Moment hierarchy for the spin-1/2 XXZ model in a field on the square-kagome lattice with centred triangles, J = (1, 1, 1, 1), Δ = 0.5, h = 3.5

Spins 1/2 with Pauli matrices X, Y, Z sit on the infinite square-kagome lattice with centred triangles. Its 2D cell has ten sites (A1, A2, B1 to B4, C1 to C4), and B3(0,−1) is B3 shifted by (0,−1) cells. Each cell's 24 bonds form four symmetry classes:
class 1, J₁ = 1: A1–B1, A1–B2, A1–B3(0,−1), A1–B4(0,−1), A2–B1(1,0), A2–B2, A2–B3, A2–B4(1,0) (making a connected net)
class 2, J₂ = 1: B1–B2, B1–B4, B2–B3, B3–B4 (making squares)
class 3, J₃ = 1: A1–C1, A1–C2(0,−1), A2–C3(1,0), A2–C4 (spokes, making three-site paths)
class 4, J₄ = 1: B1–C1, B1–C3, B2–C1, B2–C4, B3–C2, B3–C4, B4–C2, B4–C3 (spokes, making octagons)
H = Σ J (XᵢXⱼ + YᵢYⱼ + Δ ZᵢZⱼ) − h Σ Zᵢ counts each bond once, with Δ = 0.5 and h = 3.5. Bound the ground-state energy per site, e.

Bounds and proved ranges are rounded outwards (lower ends down, upper ends up), and a tiny safety margin can shift even round values. Gaps and percentages come from the printed numbers.

Let t₁, t₂, t₃, t₄ be the means of ⟨XX + YY⟩ over each class, z₁, z₂, z₃, z₄ those of ⟨ZZ⟩ over each class and m(A), m(B), m(C) those of ⟨Z⟩ over each letter's sites. Then e = 0.8 t₁ + 0.4 t₂ + 0.4 t₃ + 0.8 t₄ + 0.4 z₁ + 0.2 z₂ + 0.2 z₃ + 0.4 z₄ − 0.7 m(A) − 1.4 m(B) − 1.4 m(C). Averaged over spin rotations about z, a bond has ⟨XX⟩ = ⟨YY⟩ = t/2. Let each bond take the field (7/12)|J| from an A site, (7/12)|J| from a B site and (7/6)|J| from a C site. One bond splits into blocks with ZZ = −1 and 1, with levels −2.5, 1.5, −2/3, 5/3 in classes 1 and 2; −31/12, 19/12, −1.25, 2.25 in classes 3 and 4. Term by term, e ≥ −(6/5) × 2.5 − (6/5) × 31/12 = −6.1000.

Any state bounds e from above. These repeat a unit along the given cell vectors, perhaps with commuting or disjoint gates on top, so that interval arithmetic can evaluate them on the infinite lattice.
optimized unit | repeated by | e ≤
ten unentangled spins | (1,0) (0,1) | −2.4687
ten spins with 24 commuting gates exp(−iθSᶻSᶻ), one a bond, in local axes | (1,0) (0,1) | −2.5803
one 11-site and one 9-site cluster | (1,1) (1,−1) | −2.6578
one 11-site and one 9-site cluster joined by four 4-site gates | (1,1) (1,−1) | −2.6786

The matrix ⟨P†Q⟩ over any list of operators is positive semidefinite in every state. A ground state averaged over symmetries keeps its energy, so entries can be equated under translations and 8 point operations, and many vanish or coincide by spin symmetries and time reversal. Optimizing over the remaining entries, or moments, is a semidefinite program, whose dual certificate is verified in interval arithmetic. Lists are centred on A1, B1 and C1, with 1 included, and reach is the sum of an operator's sites' distances from the centre, in bonds. For example, with A1, B1, C1, B2 as sites 0 to 3, the matrix's real part includes
P \ Q | X₀ | X₁ | X₂ | iZ₀Y₂ | iZ₀Y₃
X₀ | 1 | (1/2)t₁ | (1/2)t₃ | (1/2)t₃ | (1/2)t₁
X₁ | (1/2)t₁ | 1 | (1/2)t₄ | 0 | 0
X₂ | (1/2)t₃ | (1/2)t₄ | 1 | −z₃ | 0
iZ₀Y₂ | (1/2)t₃ | 0 | −z₃ | 1 | (1/2)t₄
iZ₀Y₃ | (1/2)t₁ | 0 | 0 | (1/2)t₄ | 1

rung | operators added (how many at each centre) | moments | e ≥ | relative gap to −2.6786 | seconds
1 | X, Y, Z to reach 1 (21+21+12); H's own bond strings to reach 1 (18+18+9) | 65 | −2.8303 | 5.7% | <0.1
2 | X, Y, Z to reach 2 (57+54+39); H's own bond strings to reach 3 (72+72+45) | 760 | −2.8171 | 5.2% | 0.6
3 | other Pauli strings on bonds to reach 2 (72+72+36) | 1017 | −2.7446 | 2.5% | 1
4 | other Pauli strings on bonds to reach 4 (228+216+150); products of spins two steps apart to reach 2 (189+180+81) | 4047 | −2.7315 | 2.0% | 31
Three-spin products live on connected triples.

Starting from rung 3's −2.7446, each group of operators is either dropped or extended by one shell, and the extensions' gains were used to choose rung 4:
operators | e ≥ if dropped | next reach (how many) | moments | e ≥ if extended
X, Y, Z | −2.8238 | 3 (105+108+81) | 1432 | −2.7445
H's own bond strings | −2.7928 | 4 (114+108+75) | 1448 | −2.7441
other Pauli strings on bonds | −2.8171 | 3 (144+144+90) | 1461 | −2.7415
products of spins two steps apart | absent | 2 (189+180+81) | 2359 | −2.7336
three-spin products | absent | 2 (405+405+81) | 3088 | −2.7334
Dropping X, Y, Z costs most, 0.0792 or 120% of that rung's gap. Of the extensions that were run, that of three-spin products gains most, 0.0112 or 17% of that rung's gap.

Rung 4 raises the −6.1000 found by hand to −2.7315, with a separate certificate that isn't printed. So −2.7315 ≤ e ≤ −2.6786, which is 0.2099 to 0.2628 below the unentangled state's −2.4687. Diagonalizing 10 sites with periods (1,0) (0,1) gives an uncertified −2.6524, which the upper bound rules out for the infinite lattice. Minimizing and maximizing a mean under rung 3 and e ≤ −2.6786 bounds it too.
symmetry-averaged mean | rung 4, uncertified | best trial state | proved range
t₁ | −0.529 | −0.148 | −1.007 to −0.065
t₂ | −0.485 | −1.145 | −1.346 to 0.512
t₃ | −0.055 | 0.048 | not run
t₄ | −0.044 | −0.151 | not run
z₁ | −0.132 | 0.044 | not run
z₂ | −0.093 | −0.581 | not run
z₃ | 0.362 | 0.898 | not run
z₄ | 0.402 | 0.047 | not run
m(A) | 0.378 | 0.930 | not run
m(B) | 0.417 | 0.071 | not run
m(C) | 0.979 | 0.963 | ≥ 0.839
XX on A1–C3 (2 steps) | 0.026 | not run | −0.230 to 0.295
XX on A1–B3 (2 steps) | 0.062 | not run | −0.381 to 0.401
XX on A1–C2 (3 steps) | −0.019 | not run | −0.376 to 0.342
XX on A1–C3(1,0) (3 steps) | 0.003 | not run | not run
XX on A1–A1(1,0) (4 steps) | 0.153 | not run | not run

At other values of h, rung 3 and a state with commuting gates, its repeating unit and angles chosen afresh for each row, give these bounds, beside some of the rung's uncertified means:
h | e ≥ | e ≤ | relative gap | m(A) | m(B) | m(C) | XX on A1–C3
0.5 | −1.6311 | −1.3129 | 24% | −0.04 | −0.04 | 0.35 | 0.06
1.5 | −1.8315 | −1.5512 | 18% | −0.001 | 0.00 | 0.72 | 0.05
2.5 | −2.1805 | −1.9809 | 10% | 0.19 | 0.19 | 0.94 | 0.03
4.5 | −3.4334 | −3.3373 | 2.9% | 0.56 | 0.56 | 1.00 | 0.00
5.5 | −4.3001 | −4.2999 | 0.0047% | 1.00 | 1.00 | 1.00 | 0.00
7.5 | −6.3001 | −6.2999 | 0.0032% | 1.00 | 1.00 | 1.00 | 0.00